A moment bootstrap for the t–J model on the square lattice of columnar dimers at n = 2/3

Spin-½ electrons move on an infinite two-dimensional lattice with sites A and B in each cell, and the operators c are projected so that no site is doubly occupied. Each cell's bonds, with the far end's cell offset in brackets, are of three types:
  α (dimers): A–B, with t = 1, J = 1.5
  β (between dimers): B–A(1,0), with t = 0.7, J = 0.73
  γ (between dimers): A–A(0,1), B–B(0,1), with t = 0.7, J = 0.73
Each site has four bonds.

  H = Σ_bonds [−t T_ij + J(S_i·S_j − (1/4) n_i n_j)],

with T_ij = Σ_σ (c†_iσ c_jσ + h.c.), n_i = n_i↑ + n_i↓ and S_i the spin at i. There are n = 2/3 electrons per site, or 4/3 per cell, and e is the ground-state energy per site. Which families of operators raise the lower bound on e most?

Bounds on e are rounded outwards (lower ones down, upper ones up). Gaps and percentages come from the rounded bounds.

For any operators O_a, the matrix ⟨O_a† O_b⟩ is positive semidefinite. The expectation values (moments) of a ground state averaged over the symmetries of H obey this. So the least energy of all symmetric moments that do, and that have the given density, is a lower bound, which a sum of squares certifies. Sites are named by position, so B10 is site B of cell (1,0). The equation of motion
  [c↑(A11), H] = −0.7 [c↑(B01) + c↑(A10) + c↑(A12)] − c↑(B11) − 0.1825 [n(B01) + n(A10) + n(A12)] c↑(A11) + 0.365([S(B01) + S(A10) + S(A12)]·σ c(A11))↑ + 0.35 n(A11) [c↑(B01) + c↑(A10) + c↑(A12)] − 0.7(S(A11)·σ [c(B01) + c(A10) + c(A12)])↑ − 0.375 n(B11) c↑(A11) + 0.75(S(B11)·σ c(A11))↑ + 0.5 n(A11) c↑(B11) − (S(A11)·σ c(B11))↑
suggests which O to try, with σ the Pauli matrices.

Positive density matrices on single bonds, kept throughout, give e ≥ −1.6484. At that optimum the amplitudes g = ⟨c†_i↑ c_j↑⟩ around a site have Σg² = 4 × 0.1667² ≈ 0.111, within Pauli's limit ⟨n↑⟩(1 − ⟨n↑⟩) = 0.333 × 0.667 ≈ 0.222. Operators are taken from windows: those of radius 0 to 3, counted in bonds, around the sites A00 B00 A01 hold 3, 10, 21 and 36 sites. Taking as O every c_i and c†_i in the largest window gives −1.5834. That optimum has Σg² = 0.104² + 0.118² + 2 × 0.166² ≈ 0.080. The site is empty, spin up or spin down with probabilities 0.333, 0.3335 and 0.3335, and Cauchy–Schwarz limits Σg² to 0.333 × 0.3335 ≈ 0.111. With windows of radius 0, 1, 2 and 3 this bound is −1.6484, −1.6096, −1.5899 and −1.5834.

Upper bounds come from trial states. Uncorrelated sites, filled at random, have energy −0.205. A Fermi sea with one fixed spin direction on each site in a tripled cell (hardly any net spin, densities that differ by up to 0.52 on equivalent sites) gives e ≤ −0.7057. Separate strips holding 7/8 of the bonds, in matrix-product states of bond dimension 120, give e ≤ −0.9889. A gap is the distance from a lower bound to −0.9889, relative to the energy −0.205 + 0.9889 = 0.7839 gained over the uncorrelated sites.

Each round now tries every remaining family and keeps the best. One-site operators fill the window of radius 2, and the others that of radius 1, which has 12 bonds. Here a pair i, j is a bond; a triple i, j, k is any three connected sites; l is two bonds from i; ñ_i = n_i − 2/3. Adjoints and all spin components are included. The 5-site ρ is the density matrix of the sites A00 B00 A01 B01 A10. Trials above a size limit were skipped. Each entry is the rise of the rounded lower bound, in percent of the distance 0.5945 from −1.5834 to the upper bound, and 0 stands for anything under 0.05.
family | new moments at first | round 1 | round 2 | round 3
{n_i, S_i, c†_i c_j} | 246 | 19.2 | 0.5 | 0.9
c_i c_j | 54 | 0 | 0 | 0
ñ_i c_j | 211 | 6.5 | 2.6 | not tried
S_i c_j | 287 | 67.3 | kept | kept
S_i S_j | 71 | 14.1 | 0 | 0
ñ_i ñ_j c_k | 1235 | 0.7 | not tried | not tried
c_i c_j c_k | 631 | 0 | 0 | not tried
ñ_i c_l | 349 | 0 | 0.2 | not tried
S_i c_l | 498 | 0 | 5.9 | kept
5-site ρ | 528 | 60.2 | 5.2 | 2.6
Once S_i c_j is in, the gain from S_i c_l grows from 0% to 5.9%. Most of what 5-site ρ offered in round 1 is also supplied by S_i c_j. Most of what {n_i, S_i, c†_i c_j} offered in round 1 is also supplied by S_i c_j.

In the ladder each row adds to those above it. The last columns are some uncertified means at one optimum. Sums and limits use their unrounded values.
added | moments | largest matrix | seconds for this solve alone | lower bound | gap | T_ij on α | T_ij on β | S_i·S_j on β | T_ij on γ | S_i·S_j on γ | Σg² | its Cauchy–Schwarz limit
bonds only | 10 | 2 | <0.1 | −1.6484 | 84% | 0.667 | 0.667 | −0.250 | 0.667 | −0.250 | 0.111 | 0.111
c_i | 66 | 36 | <0.1 | −1.5834 | 76% | 0.415 | 0.470 | −0.324 | 0.665 | −0.251 | 0.080 | 0.111
S_i c_j | 353 | 60 | 0.2 | −1.1834 | 25% | 0.418 | 0.393 | −0.162 | 0.372 | −0.162 | 0.038 | 0.111
S_i c_l | 1120 | 94 | 2 | −1.1484 | 20% | 0.368 | 0.417 | −0.112 | 0.387 | −0.116 | 0.038 | 0.111
5-site ρ | 1536 | 94 | 3 | −1.1331 | 18% | 0.383 | 0.410 | −0.112 | 0.398 | −0.123 | 0.040 | 0.111
A spin with four neighbours has Σ_j S_i·S_j ≥ −1.5. In the row 'c_i', a site holds a spin with probability 0.667, which allows −1.001, yet the sum is −1.170. The later rows respect this to 0.01.

From the bound −1.1331 after round 3, leaving out c_i costs 0.0736; S_i c_j costs 0.0661; S_i c_l costs 0.0193; 5-site ρ costs 0.0153.

The gap 0.1442 of the best bound splits among the terms of H by the difference of their uncertified means:
term | coefficient per site | mean in the bound | in the best trial state | part of the gap
T_ij on α bonds | −0.5 | 0.3831 | 0.4247 | −0.0208
S_i·S_j on α bonds | 0.75 | −0.2529 | −0.2994 | −0.0349
n_i n_j on α bonds | −0.1875 | 0.4465 | 0.4387 | 0.0015
T_ij on β bonds | −0.35 | 0.4102 | 0.1362 | 0.0959
S_i·S_j on β bonds | 0.365 | −0.1123 | −0.0235 | 0.0324
n_i n_j on β bonds | −73/800 | 0.4105 | 0.4338 | −0.0021
T_ij on γ bonds | −0.7 | 0.3985 | 0.3681 | 0.0213
S_i·S_j on γ bonds | 0.73 | −0.1228 | −0.0576 | 0.0476
n_i n_j on γ bonds | −0.1825 | 0.4252 | 0.4073 | 0.0033

Result: −1.1331 ≤ e ≤ −0.9889, a gap of 18%. The best mean-field energy found, −0.7057, is too high by 0.2832 to 0.4274.